Weighted clusters for the spin-1/2 ring-exchange model on the line graph of the martini lattice, J = (1, 1, 1), K = 0.05

Spins 1/2 sit on the infinite line graph of the martini lattice (a site on each of its bonds, with two sites joined if those bonds meet). Its 2D cell has six sites (A1 to A3, B1 to B3), and A2(1,−1) is A2 shifted by (1,−1) cells. Each cell's twelve bonds form three symmetry classes:
class 1, J₁ = 1: A1–B1, A1–B2, A2–B1, A2–B3, A3–B2, A3–B3 (making hexagons)
class 2, J₂ = 1: B1–B2, B1–B3, B2–B3 (making triangles)
class 3, J₃ = 1: A1–A2(1,−1), A1–A3(0,−1), A2–A3(−1,0) (making triangles)
H = Σ J Sᵢ·Sⱼ + K Σ R counts each bond once, with K = 0.05 and ħ = 1. Each cell has a term R on the rings A1–B1–B3–B2, A2–B1–B2–B3 and A3–B2–B1–B3. It is the cyclic permutation of the four spins plus its inverse. Bound the ground-state energy per site, e.

Bounds are rounded outwards (lower ones down, upper ones up). Unless stated otherwise, gaps and percentages come from the printed numbers.

Let c₁, c₂, c₃ be the means of ⟨S·S⟩ over each class and r that of ⟨R⟩ over the rings. Then e = c₁ + 0.5 c₂ + 0.5 c₃ + 0.025 r. One bond has S·S = −3/4, 1/4 at total spin 0, 1, with levels −0.75, 0.25. R lies between −2 and 2. Term by term, e ≥ −2 × 0.75 − (1/2) × 0.1 = −1.5500.

Any state bounds e from above. These repeat a unit along the given cell vectors, perhaps with commuting or disjoint gates on top, so that interval arithmetic can evaluate them on the infinite lattice.
optimized unit | repeated by | e ≤
24 unentangled spins | (2,−2) (1,1) | −0.2486
two 12-site clusters | (2,−2) (1,1) | −0.4191
two 12-site clusters joined by four 3-site gates | (2,0) (0,2) | −0.4224

For Anderson's cluster bound, spread one cell's total couplings, 6 for c₁, 3 for c₂, 3 for c₃ and 0.15 for r, over the matching terms in a cluster, to make an operator W. Averaged over its symmetry copies, ⟨W⟩ = 6e in the ground state, so e ≥ λ/6 for its lowest eigenvalue λ. The weights can be tuned, and other terms added with weights that cancel over equivalent places, since neither changes that average. These are six of 48 clusters tried with tuned weights, each the best trade-off of bound and simplicity in its size range, except V, picked as a weaker contrast:
I, a class-1 bond with its five neighbours: A1, B1, B2, B3, A3(0,−1), A2(1,−1), A2
II, B1 with its four neighbours and four further sites: B1, B2, B3, A1, A2, A3(−1,0), A3(0,−1), A1(−1,1), A2(1,−1)
III, A1 with its four neighbours and six further sites: A1, A3(0,−1), A2(1,−1), B1, B2, B3(0,−1), B3(1,−1), B2(0,−1), B1(1,−1), B1(0,−1), B2(1,−1)
IV, A1 with its four neighbours and eight further sites: A1, A3(0,−1), A2(1,−1), B1, B2, B3(0,−1), B3(1,−1), B2(0,−1), B1(1,−1), B1(0,−1), B2(1,−1), A1(0,−1), A1(1,−1)
V, a class-3 bond with its five neighbours and six further sites: A1, A2(1,−1), A3(0,−1), B2, B3(1,−1), B1, B1(1,−1), B3, B2(1,−1), A3, A3(1,−1), A1(1,0), A2(1,0)
VI, A1 with its four neighbours and nine further sites: A1, B1, B2, B3, A3(0,−1), A2(1,−1), B3(0,−1), B3(1,−1), B2(0,−1), B1(1,−1), B1(0,−1), B2(1,−1), A1(0,−1), A1(1,−1)

The table has certified lower bounds on e, with the number of free weights in brackets. The gap is from a row's best bound to the best trial state's energy, relative to 0.4287, that state's depth below the infinite-temperature energy 0.00625.
cluster | sites | bonds by class | equal weights | tuned weights | added pair terms | added four-site terms | gap | seconds
I | 7 | 4+3+3 | −0.5604 | −0.4767 (8) | −0.4750 (12) | −0.4730 (38) | 12% | 0.1
II | 9 | 4+3+6 | −0.5604 | −0.4703 (4) | −0.4701 (7) | −0.4679 (27) | 11% | 0.3
III | 11 | 6+7+3 | −0.5811 | −0.4659 (6) | −0.4658 (17) | not run | 10% | 0.3
IV | 13 | 10+7+3 | −0.5096 | −0.4614 (9) | −0.4592 (21) | not run | 8.6% | 2
V | 13 | 8+6+5 | −0.5685 | −0.4656 (8) | −0.4638 (22) | not run | 9.7% | 2
VI | 14 | 10+9+3 | −0.5449 | −0.4602 (11) | −0.4581 (28) | not run | 8.3% | 4
On VI, tuned weights close 69% of the gap from −0.5449 and added pair terms 1.7%.

Number the sites of VI from 1 to 14. Each row's terms share its weight evenly.
for | terms | equal weight | mean in a ground state of that W | tuned weight
c₁ | 1–2, 1–3 | 1.2 | −0.447 | 1.54
c₁ | 5–7, 6–8 | 1.2 | −0.506 | 1.83
c₁ | 5–9, 6–10 | 1.2 | −0.217 | 2.01
c₁ | 9–13, 10–14 | 1.2 | −0.379 | 0.39
c₁ | 11–13, 12–14 | 1.2 | −0.552 | 0.23
c₂ | 2–3 | 1/3 | 0.250 | 0.59
c₂ | 2–4, 3–4 | 2/3 | −0.497 | 0.17
c₂ | 7–9, 8–10 | 2/3 | 0.097 | 1.46
c₂ | 7–11, 8–12 | 2/3 | −0.109 | 0.3
c₂ | 9–11, 10–12 | 2/3 | 0.197 | 0.48
c₃ | 1–5, 1–6 | 2 | −0.150 | 1.92
c₃ | 5–6 | 1 | −0.265 | 1.08
r | 1–2–4–3 | 0.03 | 1.654 | 0.04
r | 5–9–11–7, 6–10–12–8 | 0.06 | −0.948 | 0.08
r | 13–11–7–9, 14–10–8–12 | 0.06 | −0.805 | 0.03
Equal weights let c₂ be −0.497 on 2–4 but 0.250 on the equivalent 2–3. Tuning gives these two terms the weights 0.085 and 0.59, and both means become −0.005 in a mixture of the tuned W's lowest states. For total Sᶻ = 0, 1, 2, 3, 4, W's lowest levels are −2.7615, −2.7612, −2.7525, −2.6703, −2.3970, and no other sector goes below the least of them. With these rounded weights, interval Cholesky factorization proves W ≥ −2.7616, so e ≥ −0.4603. The table's −0.4602 comes from a separate certificate, with the weights tuned to seven decimals.

That optimum still tells apart operators that the lattice makes equivalent. Added terms equalize the sets (a) and (b) in turn, each the best of up to four tried, using three of the 17 further free weights.
set | added terms | mean just before its turn | weight
(a) | S·S on 1–4 | 0.007 | 0.039
(a) | S·S on 5–11, 6–12 | −0.013 | 0.087
(a) | S·S on 7–13, 8–14 | −0.125 | −0.126
(b) | S·S on 4–11, 4–12 | −0.007 | 0.002
(b) | S·S on 11–12 | −0.345 | −0.002
The 15 earlier weights are now 1.467, 1.866, 2.058, 0.389, 0.22, 0.531, 0.179, 1.435, 0.273, 0.582, 1.944, 1.056, 0.036, 0.11, 0.004. With this rounding, W ≥ −2.7529, so e ≥ −0.4589, a gain of 0.0014. With unrounded weights, the two steps bring 93% and 7% of the gain. The table's −0.4581 comes from a separate certificate, with all 28 free weights tuned to seven decimals.

The best lower bound is the table's entry for VI with added pair terms, whose certificate isn't printed. So −0.4581 ≤ e ≤ −0.4224, which is 0.1738 to 0.2095 below the unentangled state's −0.2486. Diagonalizing 18 sites with periods (1,1) (1,−2) gives an uncertified −0.4512.
uncertified mean | optimum of cluster VI | best trial state | difference × coefficient in e
c₁ | −0.3389 | −0.4084 | −0.0695
c₂ | −0.0228 | 0.1204 | 0.0716
c₃ | −0.1825 | −0.0833 | 0.0496
r | −0.6577 | −1.3041 | −0.0162
The last column adds up to 0.0355, which differs from cluster VI's gap of 0.0357 owing to rounding.

Retuning cluster IV, without added terms, at other values of K gives these bounds, beside its uncertified means:
K | e ≥ | c₁ | c₂ | c₃ | r
−0.55 | −0.7086 | −0.24 | −0.25 | −0.16 | 0.94
−0.35 | −0.6154 | −0.24 | −0.25 | −0.18 | 0.91
−0.15 | −0.5269 | −0.24 | −0.25 | −0.20 | 0.85
0.25 | −0.6046 | −0.37 | 0.06 | −0.12 | −1.58
0.45 | −0.7716 | −0.32 | −0.01 | −0.10 | −1.77
0.85 | −1.1436 | −0.26 | −0.07 | −0.08 | −1.91
Used as a trial state at another K, the original ground state has energy e + (0.5 r)(K − 0.05), which can't be below that row's bound. Since e ≤ −0.4224, K = 0.45 gives r ≥ (−0.7716 + 0.4224)/0.2 ≥ −1.746 and K = −0.55 gives r ≤ (−0.7086 + 0.4224)/(−0.3) ≤ 0.954.